Li₃H⁹⁺ as a kite: a lower bound from the local energy, built term by term

An electron moves around these fixed nuclei, with positions (x, y, z) in bohr:
  1: charge 1 at (0.83, 0, 0)
  2: charge 3 at (−0.25, 0, 0)
  3: charge 3 at (0.11, 0.36, 0)
  4: charge 3 at (0.11, −0.36, 0)
E is the ground-state energy. In atomic units, without the constant repulsion between the nuclei, H = −∇²/2 + V, where V is the sum over the nuclei of −(charge)/(distance from the nucleus). Write Δ for ∇².
A variational calculation with many Gaussians gives E ≈ −18.170 (computed). The task is to prove a lower bound without a basis set.

Terms that are alike share a coefficient, and are written as sums:
  Σ is over all the nuclei
  Σ_A is over nucleus 1
  Σ_B is over nucleus 2
  Σ_C is over nuclei 3 and 4
  Σ_K is over the pairs (2, 3) and (2, 4), 0.51 apart
  Σ_M is over the pairs (1, 3) and (1, 4), 0.80 apart
  Σ_N is over the pair (1, 2), 1.1 apart
  Σ_T is over the triple (2, 3, 4)
  Σ_U is over the triple (1, 3, 4)
Inside a sum, a, b and d are the electron's distances from the first, second and third nucleus. So |∇a| = 1 and Δa = 2/a, and c = ∇a·∇b is the cosine of the angle between the directions to the two nuclei. Also r² = x² + y² + z².

The local energy of φ = exp(−S) is
  W = Hφ/φ = V + ΔS/2 − |∇S|²/2.
For any state ψ, integration by parts gives ⟨ψ|H − W|ψ⟩ = ∫|∇ψ − ψ∇φ/φ|²/2 ≥ 0, so E ≥ inf W (Barta's inequality). Here S must be finite inside the region. It may have cusps, but no kink across a surface, which would add a delta function to W. W is concave in the coefficients of S, so optimizing them is a convex problem with one constraint for each configuration, and only a few constraints are active. Adding a multiple of f to S changes W at the rate Δf/2 − ∇S·∇f. It can raise the best bound by at most its coefficient times the sum of these rates, weighted by the active constraints' Lagrange multipliers. Limits are for ε → 0⁺. Where W diverges, the constraint is that its leading coefficient is not negative, and the rates are those of that coefficient. The rates use the printed coefficients. Multipliers and optimized values are only computed. The multipliers add up to 1, apart from those where W diverges, and negligible ones are left out. “Proved” means that W ≥ the bound was verified for all configurations by interval arithmetic on boxes, with 1/r as a coordinate far away, and with each pole bounded through its coefficient. Proved bounds are rounded down, and the gaps and their percentages come from the bounds and E as printed.

Start with S = α Σ_A(a) + β Σ_B(a) + γ Σ_C(a), a product of orbitals on all the nuclei. W's poles at the nuclei must not be negative, so α ≥ 1, β ≥ 3 and γ ≥ 3. But far away all the ∇a are parallel, so |∇S|² tends to at least 100, and the best bound is only −50. S needs each cusp only near its own nucleus.

Each new term comes from a scan of simple ones, with additive constants sized from the variational calculation. Every candidate in turn is added, with all the coefficients roughly optimized, and one is picked by how close its bound comes to the computed E, with a penalty for a long formula. The other candidates shown are sampled afterwards, favouring those that gain, but leaving out any that beat it or nearly tie. Pairs of the candidates shown are tried too, though some may be skipped. A pair is kept only if it looks clearly better than those tried that include the term picked and have no tiny coefficient. The search also tries dropping a term that it added earlier, or changing any additive constant in it. These tries are reported only when they are adopted.

Round 1. About 340 candidates are tried for a term δf, including these:
  f = Σ_M(1/(0.3 + ab)), Δf = Σ_M(−2a/(b(0.3 + ab)²) − 2b/(a(0.3 + ab)²) − 2c/(0.3 + ab)² + 2a²/(0.3 + ab)³ + 2b²/(0.3 + ab)³ + 4abc/(0.3 + ab)³).
  f = ln(0.1 Σ_A(exp(−3a)) + Σ_B(exp(−3a)) + Σ_C(exp(−3a))).
  f = Σ_N((a − b)³), Δf = Σ_N(−6a²/b + 30a + 6b²/a − 30b − 12ac + 12bc).
  f = Σ_T(abd/(a + b + d)²).
  f = Σ_C(ln(0.1 + a²)), Δf = Σ_C(6/(0.1 + a²) − 4a²/(0.1 + a²)²).
  f = Σ_C(ln(0.3 + a²)), Δf = Σ_C(6/(0.3 + a²) − 4a²/(0.3 + a²)²).
With all the coefficients optimized again:
  f | best δ | bound
  Σ_M(1/(0.3 + ab)) | −1.2 | −28.3
  ln(0.1 Σ_A(exp(−3a)) + Σ_B(exp(−3a)) + Σ_C(exp(−3a))) | −1.2 | −18.7
  Σ_N((a − b)³) | no gain (meaning under about 1% of what is left to gain)
  Σ_T(abd/(a + b + d)²) | 16 | −21.7
  Σ_C(ln(0.1 + a²)) | no gain
  Σ_C(ln(0.3 + a²)) | no gain
Keep ln(0.1 Σ_A(exp(−3a)) + Σ_B(exp(−3a)) + Σ_C(exp(−3a))), so that S = α Σ_A(a) + β Σ_B(a) + γ Σ_C(a) + δ ln(0.1 Σ_A(exp(−3a)) + Σ_B(exp(−3a)) + Σ_C(exp(−3a))).
With δ = −1.18, γ = 0.44, β = 0.68 and α = 0.05, E ≥ −18.76 is proved, which leaves a gap of 0.59 to the computed E.
At the optimum, the active constraints are:
  (1) (−0.04, 0, 0.25), 0.33 from nucleus 2: multiplier 0.66
  (2) (−0.39, 0, 0), 0.14 from nucleus 2: multiplier 0.16
  (3) (0.16, 0.46, 0), 0.11 from nucleus 3: multiplier 0.14
  (4) (0.39, 0, 0), 0.44 from nucleus 1: multiplier 0.04

Round 2. About 330 candidates are tried for a term ηf, including these:
  f = Σ_K(1/(a + b)), Δf = Σ_K(−2/(a(a + b)²) − 2/(b(a + b)²) + 4(1 + c)/(a + b)³).
  f = √(0.3 + r²), Δf = 3/√(0.3 + r²) − r²/((0.3 + r²)√(0.3 + r²)).
  f = Σ_K(ab/(1 + a + b)), Δf = Σ_K(2a/(b(1 + a + b)) + 2b/(a(1 + a + b)) + 2c/(1 + a + b) − 2a(2 + c)/(1 + a + b)² − 2b(2 + c)/(1 + a + b)² + 4ab(1 + c)/(1 + a + b)³).
  f = Σ_N(1/(a² + b²)), Δf = Σ_N(−12/(a² + b²)² + 8a²/(a² + b²)³ + 8b²/(a² + b²)³ + 16abc/(a² + b²)³).
  f = Σ_M(a/(a + b)), Δf = Σ_M(2/(a(a + b)) − 2(2 + c)/(a + b)² − 2a/(b(a + b)²) + 4a(1 + c)/(a + b)³).
One more from the sample is left out, because its weighted sum of rates is unreliable.
With all the coefficients optimized again:
  f | rates at (1), (2), (3), (4) | weighted sum | best η | bound
  Σ_K(1/(a + b)) | 7.1, 16, 13, 7.8 | 9.4 | 0.028 | −18.51
  √(0.3 + r²) | 1.0, −0.79, −1.5, 0.00073 | 0.32 | 1.3 | −18.46
  Σ_K(ab/(1 + a + b)) | 0.039, 1.5, −0.025, −0.53 | 0.24 | 0.54 | −18.69
  Σ_N(1/(a² + b²)) | −0.37, 5.2, 4.3, −12 | 0.71 | no gain
  Σ_M(a/(a + b)) | 0.28, 0.54, −1.5, 6.3 | 0.31 | 0.35 | −18.69
Keep √(0.3 + r²), so that S = α Σ_A(a) + β Σ_B(a) + γ Σ_C(a) + δ ln(0.1 Σ_A(exp(−3a)) + Σ_B(exp(−3a)) + Σ_C(exp(−3a))) + η√(0.3 + r²).
With η = 1.3, δ = −1.4, γ = −0.13, β = 0.24 and α = 0.09, E ≥ −18.47 is proved, which leaves a gap of 0.30.
At the optimum, the active constraints are:
  (1) (−0.25, 0.28, 0), 0.28 from nucleus 2: multiplier 0.7
  (2) (0.39, 0, 0.15), 0.46 from nucleus 1: multiplier 0.26
  (3) (0.04, 0, 0), 0.29 from nucleus 2: multiplier 0.03
  (4) (0.113, 0.377, 0), 0.017 from nucleus 3: multiplier 0.01

Round 3. About 330 candidates are tried for a term ζf, including these:
  f = Σ_C(ln(0.1 + a²)).
  f = ln(0.03 Σ_A(exp(−4a)) + Σ_B(exp(−4a)) + Σ_C(exp(−4a))).
  f = Σ_N(ln(0.3 + ab)), Δf = Σ_N(2a/(b(0.3 + ab)) + 2b/(a(0.3 + ab)) + 2c/(0.3 + ab) − a²/(0.3 + ab)² − b²/(0.3 + ab)² − 2abc/(0.3 + ab)²).
  f = ln(Σ(exp(−4a))), for which, with m for the sum, ∇m = Σ((−4 exp(−4a))∇a), Δm = Σ((16 − 8/a) exp(−4a)) and Δf = Δm/m − |∇m|²/m².
One more from the sample is left out, because its weighted sum of rates is unreliable.
With all the coefficients optimized again:
  f | rates at (1), (2), (3), (4) | weighted sum | best ζ | bound
  Σ_C(ln(0.1 + a²)) | −3.2, −4.2, 17, 20 | −2.6 | −0.016 | −18.447
  ln(0.03 Σ_A(exp(−4a)) + Σ_B(exp(−4a)) + Σ_C(exp(−4a))) | 2.0, 6.4, −3.1, −180 | 1.2 | 0.42 | −18.325
  Σ_N(ln(0.3 + ab)) | −1.3, 2.0, 2.2, −3.5 | −0.36 | −0.13 | −18.436
  ln(Σ(exp(−4a))) | 2.2, 3.1, −2.9, −170 | 0.56 | no gain
Keep ln(0.03 Σ_A(exp(−4a)) + Σ_B(exp(−4a)) + Σ_C(exp(−4a))), so that S = α Σ_A(a) + β Σ_B(a) + γ Σ_C(a) + δ ln(0.1 Σ_A(exp(−3a)) + Σ_B(exp(−3a)) + Σ_C(exp(−3a))) + η√(0.3 + r²) + ζ ln(0.03 Σ_A(exp(−4a)) + Σ_B(exp(−4a)) + Σ_C(exp(−4a))).
With ζ = 0.4, η = 1.5, δ = −2.08, γ = −0.304, β = 0.017 and α = 0.056, E ≥ −18.331 is proved, which leaves a gap of 0.16.
At the optimum, the active constraints are:
  (1) (−0.25, 0, 0.25), 0.25 from nucleus 2: multiplier 0.392
  (2) (0.3, 0, 0.48), 0.63 from nuclei 3 and 4: multiplier 0.35
  (3) (−0.07, 0, 0), 0.18 from nucleus 2: multiplier 0.21
  (4) (0.11, 0.39, 0), 0.030 from nucleus 3: multiplier 0.04
  (5) (−0.34, 0.19, 0), 0.21 from nucleus 2: multiplier 0.008

Round 4. About 290 candidates are tried for a term κf, including these:
  f = ln(Σ(1/(0.5 + a))), for which, with m for the sum, ∇m = Σ((−1/(0.5 + a)²)∇a), Δm = Σ(2/(0.5 + a)³ − 2/(a(0.5 + a)²)) and Δf = Δm/m − |∇m|²/m².
  f = (x³ − 3xy²)/(0.1 + r²)³, Δf = −54x³/(0.1 + r²)⁴ + 162xy²/(0.1 + r²)⁴ + 48r²x³/(0.1 + r²)⁵ − 144r²xy²/(0.1 + r²)⁵.
  f = Σ_M(ln(0.1 + (a − b)²)), Δf = Σ_M(4(a − b)/(a(0.1 + (a − b)²)) − 4(a − b)/(b(0.1 + (a − b)²)) + 4(1 − c)/(0.1 + (a − b)²) + 8(a − b)²(c − 1)/(0.1 + (a − b)²)²).
  f = Σ_N(1/(0.3 + ab)), Δf = Σ_N(−2a/(b(0.3 + ab)²) − 2b/(a(0.3 + ab)²) − 2c/(0.3 + ab)² + 2a²/(0.3 + ab)³ + 2b²/(0.3 + ab)³ + 4abc/(0.3 + ab)³).
  f = x²y²/(0.03 + r²)³, Δf = 2x²/(0.03 + r²)³ + 2y²/(0.03 + r²)³ − 66x²y²/(0.03 + r²)⁴ + 48r²x²y²/(0.03 + r²)⁵.
  f = ln(Σ_A(exp(−6a)) + Σ_B(exp(−6a)) + 5 Σ_C(exp(−6a))).
  f = ln(Σ_A(exp(−6a)) + Σ_B(exp(−6a)) + 0.03 Σ_C(exp(−6a))).
With all the coefficients optimized again:
  f | rates at (1), (2), (3), (4), (5) | weighted sum | best κ | bound
  ln(Σ(1/(0.5 + a))) | 1.3, 1.9, −2.7, −21, 1.1 | −0.22 | −0.076 | −18.320
  (x³ − 3xy²)/(0.1 + r²)³ | 61, −2.3, 60, 89, −19 | 39 | 0.00028 | −18.317
  Σ_M(ln(0.1 + (a − b)²)) | −4.7, 31, −7.0, −51, −7.5 | 5.4 | 0.00097 | −18.322
  Σ_N(1/(0.3 + ab)) | 7.1, 4.4, −11, 5.8, 6.9 | 2.3 | 0.010 | −18.310
  x²y²/(0.03 + r²)³ | 17, 2.1, 120, 11, −21 | 33 | 0.00019 | −18.320
  ln(Σ_A(exp(−6a)) + Σ_B(exp(−6a)) + 5 Σ_C(exp(−6a))) | 10, 18, −2.3, −170, 6.9 | 3.0 | 0.022 | −18.257
  ln(Σ_A(exp(−6a)) + Σ_B(exp(−6a)) + 0.03 Σ_C(exp(−6a))) | −0.96, 17, −25, −46, −5.0 | −1.6 | −0.0081 | −18.322
Keep ln(Σ_A(exp(−6a)) + Σ_B(exp(−6a)) + 5 Σ_C(exp(−6a))), so that S = α Σ_A(a) + β Σ_B(a) + γ Σ_C(a) + δ ln(0.1 Σ_A(exp(−3a)) + Σ_B(exp(−3a)) + Σ_C(exp(−3a))) + η√(0.3 + r²) + ζ ln(0.03 Σ_A(exp(−4a)) + Σ_B(exp(−4a)) + Σ_C(exp(−4a))) + κ ln(Σ_A(exp(−6a)) + Σ_B(exp(−6a)) + 5 Σ_C(exp(−6a))).
With κ = 0.023, ζ = 0.4, η = 1.5, δ = −2.14, γ = −0.298, β = −0.051 and α = 0.043, E ≥ −18.261 is proved, which leaves a gap of 0.091.
At the optimum, the active constraints are:
  (1) (0.31, 0.26, 0.34), 0.41 from nucleus 3: multiplier 0.37
  (2) (−0.07, 0.4, 0), 0.18 from nucleus 3: multiplier 0.23
  (3) (−0.06, 0, 0), 0.19 from nucleus 2: multiplier 0.19
  (4) (−0.33, 0.2, 0), 0.22 from nucleus 2: multiplier 0.15
  (5) (0.07, 0.44, 0), 0.089 from nucleus 3: multiplier 0.06

Round 5. About 290 candidates are tried for a term νf, including these:
  f = Σ_B(1/(0.3 + a²)), Δf = Σ_B(8a²/(0.3 + a²)³ − 6/(0.3 + a²)²).
  f = Σ_K(ab/(0.3 + a + b)), Δf = Σ_K(2a/(b(0.3 + a + b)) + 2b/(a(0.3 + a + b)) + 2c/(0.3 + a + b) − 2a(2 + c)/(0.3 + a + b)² − 2b(2 + c)/(0.3 + a + b)² + 4ab(1 + c)/(0.3 + a + b)³).
  f = Σ_N(ln(0.3 + ab)).
  f = y²/(0.3 + r²)², Δf = 2/(0.3 + r²)² − 28y²/(0.3 + r²)³ + 24r²y²/(0.3 + r²)⁴.
  f = y²/√(0.1 + r²), Δf = −7y²/((0.1 + r²)√(0.1 + r²)) + 3r²y²/((0.1 + r²)²√(0.1 + r²)) + 2/√(0.1 + r²).
With all the coefficients optimized again:
  f | rates at (1), (2), (3), (4), (5) | weighted sum | best ν | bound
  Σ_B(1/(0.3 + a²)) | 8.2, 0.67, −19, −7.1, 7.0 | −1.1 | −0.0085 | −18.251
  Σ_K(ab/(0.3 + a + b)) | −2.1, 0.28, 2.1, 0.034, 2.1 | −0.18 | −0.087 | −18.248
  Σ_N(ln(0.3 + ab)) | −2.0, −1.7, 5.5, −0.89, −3.7 | −0.44 | −0.064 | −18.239
  y²/(0.3 + r²)² | 1.5, −13, 11, −2.4, −14 | −1.5 | −0.0047 | −18.254
  y²/√(0.1 + r²) | 0.66, −4.1, 3.1, −0.61, −6.1 | −0.57 | −0.0057 | −18.256
Keep Σ_N(ln(0.3 + ab)), so that S = α Σ_A(a) + β Σ_B(a) + γ Σ_C(a) + δ ln(0.1 Σ_A(exp(−3a)) + Σ_B(exp(−3a)) + Σ_C(exp(−3a))) + η√(0.3 + r²) + ζ ln(0.03 Σ_A(exp(−4a)) + Σ_B(exp(−4a)) + Σ_C(exp(−4a))) + κ ln(Σ_A(exp(−6a)) + Σ_B(exp(−6a)) + 5 Σ_C(exp(−6a))) + ν Σ_N(ln(0.3 + ab)).
With ν = −0.064, κ = 0.018, ζ = 0.42, η = 1.37, δ = −2.171, γ = −0.332, β = 0.11 and α = 0.142, E ≥ −18.241 is proved, which leaves a gap of 0.071.

So far, S = 0.142 Σ_A(a) + 0.11 Σ_B(a) − 0.332 Σ_C(a) − 2.171 ln(0.1 Σ_A(exp(−3a)) + Σ_B(exp(−3a)) + Σ_C(exp(−3a))) + 1.37√(0.3 + r²) + 0.42 ln(0.03 Σ_A(exp(−4a)) + Σ_B(exp(−4a)) + Σ_C(exp(−4a))) + 0.018 ln(Σ_A(exp(−6a)) + Σ_B(exp(−6a)) + 5 Σ_C(exp(−6a))) − 0.064 Σ_N(ln(0.3 + ab))
gives E ≥ −18.241. The gap is 0.39% of the binding energy, −E.

The search went further. Those steps are left out, as each gained little or was not proved, but they did lead to a better bound. The best one proved is E ≥ −18.233, which leaves a gap of 0.063, and comes from
  S = 0.138 Σ_A(a) + 0.066 Σ_B(a) − 0.323 Σ_C(a) − 2.142 ln(0.1 Σ_A(exp(−3a)) + Σ_B(exp(−3a)) + Σ_C(exp(−3a))) + 1.45√(0.3 + r²) + 0.4 ln(0.03 Σ_A(exp(−4a)) + Σ_B(exp(−4a)) + Σ_C(exp(−4a))) + 0.02 ln(Σ_A(exp(−6a)) + Σ_B(exp(−6a)) + 5 Σ_C(exp(−6a))) − 0.05 Σ_N(ln(0.3 + ab)) − 0.013 Σ_U(ln(a² + b² + d²)).